A particle in a convex triangle

The vertices are A(0, 0), B(7, 1) and C(0, 2). Bound the lowest eigenvalue λ of the continuum −∇² with hard walls.

Bounds are rounded outwards (lower ones down, upper ones up), and mean energies are rounded up. Gaps come from the printed bounds.

Each side has a linear function d that vanishes on it, and a point's distance from it is d/|∇d|.

side | function | length | value at (1, 1) | length/distance
AB | d₁ = 7y − x | 5√2 | 6 | 25/3
BC | d₂ = 14 − x − 7y | 5√2 | 6 | 25/3
CA | d₃ = x | 2 | 1 | 2

The area is S = 7, the perimeter P = 16.142, and the last column adds up to Q = 18.6667. As d₁ + d₂ + 2d₃ = 14, the inradius is R ≤ 14/(5√2 + 5√2 + 2) ≤ 0.8673. With j = 2.4048255… the first zero of J₀, the classical inequalities for convex regions give:

name | inequality | bound
Hersch | λ ≥ (π/2R)² | 3.280
Makai | λ ≥ (πP/4S)² | 3.280
Faber–Krahn | λ ≥ πj²/S | 2.595
Pólya–Szegő | λ ≤ j²Q/2S | 7.711
Pólya | λ ≤ (πP/2S)² | 13.13

Next, |∇ψ|² = (1/2)(∂xψ − ∂yψ)² + (1/2)(∂xψ + ∂yψ)². The longest chords in these directions are (7/4)×(1, −1) (between C and (7/4, 1/4)) and (7/4)×(1, 1) (between A and (7/4, 7/4)). On a chord t×v, the squared derivative along v costs at least π²/t², so λ ≥ π²(8/49 + 8/49) ≥ 3.222.

Barta's bound is the infimum of −∇²φ/φ for a positive φ. With φ = d₁ d₂ d₃^0.8 that ratio is

0.16/d₃² + 96/(d₁d₂) + 1.6/(d₁d₃) + 1.6/(d₂d₃).

Exact Bernstein coefficients on 20 triangles show it to be at least 3.35. At (0.9, 1), where d = (6.1, 6.1, 0.9), it is 3.360. This bound is at least as good as Makai's.

Crouzeix–Raviart elements prove λ₂ ≥ 7.80, so Temple's bound is mean − variance/(7.80 − mean). The trial states are d₁d₂d₃ times a polynomial. The mean energy and variance below belong to the polynomial that is best for Temple, and Rayleigh's upper bound has its own.

degree | terms | mean | variance | Temple | Rayleigh | gap/Rayleigh | time
0 | 1 | 7.429 | 54.5 | no bound | 7.429 | – | 5 ms
1 | 3 | 5.522 | 9.547 | 1.331 | 5.360 | 75% | 6 ms
2 | 6 | 5.1996 | 1.872 | 4.479 | 5.087 | 12% | 7 ms
4 | 15 | 5.0763 | 0.288 | 4.970 | 5.006 | 0.72% | 10 ms
6 | 28 | 5.0246 | 0.0926 | 4.9912 | 4.9979 | 0.13% | 20 ms
8 | 45 | 4.997456 | 0.00235 | 4.99661 | 4.99721 | 0.012% | 30 ms

Lehmann–Goerisch with 446 quintic finite-element functions gives 4.997189 ≤ λ ≤ 4.997191.